Ten spin-polarized electrons on Haldane's sphere at 2l = 22 with Coulomb repulsion

N = 10 spin-polarized electrons share the 23 orbitals of one Landau level on a sphere, a finite shell with l = 11. That is one flux quantum above the value 2l = (5/2) N − 4 of Jain's ν = 2/5 state. With n_m the number of pairs of angular momentum 2l − m (m odd), and Haldane's pseudopotentials V_m as coefficients,
H = 0.467 n₁ + 0.2987 n₃ + 0.241 n₅ + 0.2104 n₇ + 0.1914 n₉ + 0.1785 n₁₁ + 0.1696 n₁₃ + 0.1632 n₁₅ + 0.1588 n₁₇ + 0.1559 n₁₉ + 0.1544 n₂₁.
These are the rounded values for 1/r (in units of e²/εℓ) in the n = 0 Landau level, with r the chord in magnetic lengths ℓ and radius √11. There is no neutralizing background. Bound the ground-state energy E.

Bounds are rounded outwards (lower ones down, upper ones up), and the certificate's constant down. Gaps come from the printed numbers, and the shares of the excess are rounded to sum to 100%.

The 11 numbers n_m ≥ 0 sum to 45. Spread evenly over the pair states they give 11.549, the mean energy of all 1,144,066 states. The occupations 10000111110000000111100 of the L_z orbitals give E ≤ 10.822. An unrestricted determinant (0.2 s) gives E ≤ 10.709. The best vector in 27,718 occupation states (2 s) gives E ≤ 10.498. Gaps to the best upper bound are given as shares of the 1.051 gained below that mean.

Minimizing ⟨H⟩ over mean n_m, under conditions that every state obeys, bounds E from below. The rank-k density multipole has the square G_k = 10 + 2 Σ R_k(m) n_m ≥ 0, where the 6j symbol in R_k(m) = 23(−1)^m{11 11 22−m; 11 11 k} makes it a polynomial in x = (22 − m)(23 − m)/264 − 1: R₁ = x, R₂ = (264 x² + x − 88)/175.
With G₁ alone, the minimum 9.389 has n₇ ≈ 40.86 and n₉ = 120/29, where R₁ ≈ −0.091, −0.311 and G₁ = 0. Dually, with rounded multipliers, every V_m ≥ 0.2182 + 0.0865 R₁, and Σ R_k n_m ≥ −5, so E ≥ 45·0.2182 − 5·0.0865 ≥ 9.386.
With G₁ and G₂ alone, the minimum 9.970 has n₃ ≈ 1.08, n₅ ≈ 33.10 and n₂₁ ≈ 10.82, where R₂ ≈ −0.209, −0.464, 0.977 and G₁ = G₂ = 0. Dually, again with rounded multipliers, every V_m ≥ 0.2450 + 0.1509 R₁ + 0.0605 R₂, so E ≥ 45·0.2450 − 5·0.2114 ≥ 9.968.
With G₁, …, G₃ alone, the minimum 10.237 has n₃ ≈ 13.13, n₅ ≈ 13.09, n₁₃ ≈ 15.15 and n₁₅ ≈ 3.64, where R₃ ≈ −0.455, −0.241, 0.281, −0.034 and G₁ = G₂ = G₃ = 0.
With G₁, …, G₄ alone, the minimum 10.249 has n₃ ≈ 14.07, n₅ ≈ 10.90, n₁₁ ≈ 6.26, n₁₃ ≈ 11.66 and n₂₁ ≈ 2.11, where R₄ ≈ −0.220, 0.274, −0.283, −0.435, 0.924 and G₁ = G₂ = G₃ = G₄ = 0.
Each row gives the bound, and the multipole that its minimum violates most, both from unrounded n_m.
conditions | E ≥ | gap | worst multipole | time
G_k, k ≤ 1 | 9.389 | 106% | G₂ = −33 | <1 ms
G_k, k ≤ 2 | 9.970 | 50% | G₃ = −28 | <1 ms
G_k, k ≤ 3 | 10.237 | 25% | G₁₂ = −5.5 | <1 ms
G_k, k ≤ 4 | 10.249 | 24% | G₁₃ = −3.4 | 1 ms
G_k, k ≤ 5 | 10.249 | 24% | G₁₃ = −3.4 | 1 ms
G_k, k ≤ 6 | 10.249 | 24% | G₁₃ = −3.4 | 2 ms
G_k, k ≤ 8 | 10.249 | 24% | G₁₉ = −1.7 | 2 ms
G_k, k ≤ 10 | 10.249 | 24% | G₁₂ = −1.1 | 3 ms
G_k, k ≤ 12 | 10.249 | 24% | G₁₃ = −0.13 | 5 ms
G_k, k ≤ 16 | 10.249 | 24% | all ≥ 0 | 8 ms
Onsager's choice, subtracting the potential's own multipole expansion, gives 8.631 (gap 178%).

A rounded certificate for the full linear program subtracts
0.0821 G₁ + 0.0418 G₂ + 0.0154 G₃ + 0.0031 G₄
from H, leaving the constant −1.42400 and pair energies ≥ 0.25932. So E ≥ 45·0.25932 − 1.42400 ≥ 10.245. The best trial state's excess of 0.253 over that sits, by unrounded values, in n₁ (49%), G₃ (17%), G₂ (15%), G₁ (8%) and G₄ (7%), with the other 4% in smaller terms. The unrounded certificate, which isn't printed, proves the stronger 10.249.

For cubic O, O†O + OO† has no three-body part, so it constrains the n_m too. Its positivity for O = a†a†a† (T1: 29 blocks up to 4×4, 70 ms) gives 10.274 (gap 21%). Adding O = a†a†a (T2: 33 blocks up to 11×11, 0.1 s) gives 10.411 (gap 8.3%). In all, 10.411 ≤ E ≤ 10.498, with the lower bound from the run with T2, whose own certificate isn't printed.

The mean n_m for m ≤ 19 at each optimum, and the structure factor from all the unrounded n_m (uncertified):
m | x | spread evenly | linear program | + T1, T2 | best trial
1 | 0.75 | 7.65 | 0 | 1.45 | 2.10
3 | 0.44 | 6.94 | 14.11 | 12.44 | 11.63
5 | 0.16 | 6.23 | 10.78 | 7.32 | 6.71
7 | −0.09 | 5.51 | 0 | 3.75 | 4.36
9 | −0.31 | 4.80 | 0 | 3.90 | 4.73
11 | −0.50 | 4.09 | 7.45 | 4.77 | 4.85
13 | −0.66 | 3.38 | 9.31 | 4.62 | 4.03
15 | −0.79 | 2.67 | 1.11 | 3.47 | 2.90
17 | −0.89 | 1.96 | 0 | 2.04 | 1.93
19 | −0.95 | 1.25 | 1.36 | 0.94 | 1.21
G_k/10 for k = 1, …, 12, linear program: 0, 0, 0, 0, 2.31, 2.48, 0.01, 1.13, 0.87, 0.16, 0.42, 0.
+ T1, T2: 0.00, 0.07, 0.20, 0.42, 1.73, 1.53, 1.08, 0.77, 0.54, 0.38, 0.30, 0.31.
Best trial: 0.02, 0.09, 0.27, 0.59, 1.37, 1.51, 1.05, 0.74, 0.53, 0.40, 0.34, 0.37.

Adding ⟨H⟩ ≤ 10.498 and extremizing each quantity proves that every ground state has 1.35 ≤ ⟨n₁⟩ ≤ 2.75, 8.49 ≤ ⟨n₃⟩ ≤ 13.88, 6.60 ≤ ⟨G₆⟩ ≤ 25.72 and G₁ ≤ 0.882. As L(L + 1) = 132 G₁, its angular momentum is L ≤ 10, out of a possible 65.